Which solvable potential comes closest to a sum of two powers?

In the continuum in three dimensions, H = −∇² + V(r) (ħ = 1, mass ½), with V(r) = r + 15√r. With n radial nodes, bound the levels (n = 0, ℓ = 0), (n = 0, ℓ = 1), (n = 0, ℓ = 2) and (n = 1, ℓ = 1) by pointwise comparison with solvable potentials. Errors, in brackets, are relative to the kinetic energy.

Bounds are rounded outwards (lower ones down, upper ones up). Errors and the gap come from the printed numbers.

Let U be V plus the centrifugal term. If U − W ≥ c everywhere, min–max puts each level above c plus W's level, and U − W ≤ c puts it below. Each c is proved in interval arithmetic, for rounded parameters. Only some of the forms tried are listed. On each side the last is the best, leaving aside any that barely improves on a simpler one. Errors are measured from the middle of the node count's interval.

For n = 0, ℓ = 0, U = r + 15√r, and a validated node count gives 16.753 < E < 16.754, with a kinetic energy near 3.50.
- The Coulomb form, W = s(s − 1)/r² − b/r, has the level −b²/(2n + 2s)². With s = 1 and b = 3.55: W = −3.55/r and U − W ≥ 18.122, tightest at r ≈ 0.57. Adding −(3.55/2)² ≈ −3.151 gives E ≥ 14.97 (51%).
- The Pöschl–Teller form, W = α²s(s − 1)/sinh²(αr) − α²b(b + 1) sech²(αr), has the level −α²(b − s − 2n)² if b > s + 2n. With α = 1.1, s = 0.92 and b = 2.76: W = −0.089056/sinh²(1.1r) − 12.556896 sech²(1.1r) and U − W ≥ 20.547, tightest at r ≈ 0.26 and 0.94. Adding −(1.1·1.84)² ≈ −4.097 gives E ≥ 16.45 (8.7%).
- From below, the search found no gain from moving s away from 1 in the Coulomb form.
- The oscillator form, W = s(s − 1)/r² + b²r², has the level b(4n + 2s + 1). With s = 1 and b = 2.47: W = 6.1009r² and U − W ≤ 10.316, tightest at r ≈ 0.78. Adding 2.47·3 ≈ 7.410 gives E ≤ 17.73 (28%).
- The trigonometric Rosen–Morse form, W = s(s − 1)α²/sin²(αr) − bα cot(αr), has the level −b²/(2n + 2s)² + α²(n + s)² inside a wall at π/α. With α = 1.5, s = 1.31 and b = 3.8: W = 0.913725/sin²(1.5r) − 5.7 cot(1.5r) and U − W ≤ 15.489, tightest at r ≈ 0.29 and 1.0. Adding 1.965² − (3.8/2.62)² ≈ 1.758 gives E ≤ 17.25 (14%).
- From above, the search found no gain from moving s away from 1 in the oscillator form.
The gap is 23%. This is how far the two best curves lie from U:
r | 0.18 | 0.39 | 0.69 | 1.1 | 1.6
probability inside r | 2% | 15% | 49% | 86% | 98%
Pöschl–Teller, below | 0.316 | 0.168 | 0.137 | 0.090 | 1.440
trigonometric Rosen–Morse, above | 1.192 | 0.122 | 0.191 | 0.029 | 3.141

For n = 0, ℓ = 1, U = r + 15√r + 2/r², and a validated node count gives 21.229 < E < 21.230, with a kinetic energy near 4.47.
- Coulomb, with s = 2 and b = 8.16: W = 2/r² − 8.16/r and U − W ≥ 24.155, tightest at r ≈ 0.98. Adding −(8.16/4)² ≈ −4.162 gives E ≥ 19.99 (28%).
- Pöschl–Teller, with α = 0.62, s = 1.82 and b = 5.94: W = 0.57367856/sinh²(0.62r) − 15.84635184 sech²(0.62r) and U − W ≥ 27.644, tightest at r ≈ 0.62 and 1.4. Adding −(0.62·4.12)² ≈ −6.525 gives E ≥ 21.11 (2.7%).
- Oscillator, with s = 2 and b = 1.86: W = 2/r² + 3.4596r² and U − W ≤ 12.661, tightest at r ≈ 1.2. Adding 1.86·5 ≈ 9.300 gives E ≤ 21.97 (17%).
- Trigonometric Rosen–Morse, with α = 0.87, s = 2.55 and b = 9.25: W = 2.99164725/sin²(0.87r) − 8.0475 cot(0.87r) and U − W ≤ 19.739, tightest at r ≈ 0.64 and 1.5. Adding 2.2185² − (9.25/5.1)² ≈ 1.632 gives E ≤ 21.38 (3.4%).

For n = 0, ℓ = 2, U = r + 15√r + 6/r², and a validated node count gives 24.7108 < E < 24.7109, with a kinetic energy near 5.24.
- Coulomb, with s = 3 and b = 13.5: W = 6/r² − 13.5/r and U − W ≥ 28.778, tightest at r ≈ 1.3. Adding −(13.5/6)² ≈ −5.063 gives E ≥ 23.71 (19%).
- Pöschl–Teller, with α = 0.46, s = 2.73 and b = 8.77: W = 0.99936564/sinh²(0.46r) − 18.13050164 sech²(0.46r) and U − W ≥ 32.3715, tightest at r ≈ 0.95 and 1.8. Adding −(0.46·6.04)² ≈ −7.71951 gives E ≥ 24.651 (1.1%).
- Oscillator, with s = 3 and b = 1.53: W = 6/r² + 2.3409r² and U − W ≤ 14.605, tightest at r ≈ 1.5. Adding 1.53·7 ≈ 10.710 gives E ≤ 25.32 (12%).
- Trigonometric Rosen–Morse, with α = 0.64, s = 3.79 and b = 15.2: W = 4.33115136/sin²(0.64r) − 9.728 cot(0.64r) and U − W ≤ 22.9232, tightest at r ≈ 0.96 and 1.8. Adding 2.4256² − (15.2/7.58)² ≈ 1.8624 gives E ≤ 24.786 (1.4%).

For n = 1, ℓ = 1, U = r + 15√r + 2/r², and a validated node count gives 26.708 < E < 26.709, with a kinetic energy near 5.69.
- Coulomb, with s = 2 and b = 13.5: W = 2/r² − 13.5/r and U − W ≥ 28.778, tightest at r ≈ 1.3. Adding −(13.5/6)² ≈ −5.063 gives E ≥ 23.71 (53%).
- Pöschl–Teller, with α = 0.48, s = 1.79 and b = 8.82: W = 0.32580864/sinh²(0.48r) − 19.95549696 sech²(0.48r) and U − W ≥ 32.337, tightest at r ≈ 0.58 and 2.1. Adding −(0.48·5.03)² ≈ −5.829 gives E ≥ 26.50 (3.7%).
- Oscillator, with s = 2 and b = 1.33: W = 2/r² + 1.7689r² and U − W ≤ 16.199, tightest at r ≈ 1.8. Adding 1.33·9 ≈ 11.970 gives E ≤ 28.17 (26%).
- Trigonometric Rosen–Morse, with α = 0.7, s = 2.71 and b = 11.9: W = 2.270709/sin²(0.7r) − 8.33 cot(0.7r) and U − W ≤ 22.847, tightest at r ≈ 2.2. Adding 2.597² − (11.9/7.42)² ≈ 4.172 gives E ≤ 27.02 (5.5%).

By these comparisons, the step from (n = 0, ℓ = 2) up to (n = 1, ℓ = 1) is between 1.71 and 2.37, which proves their order.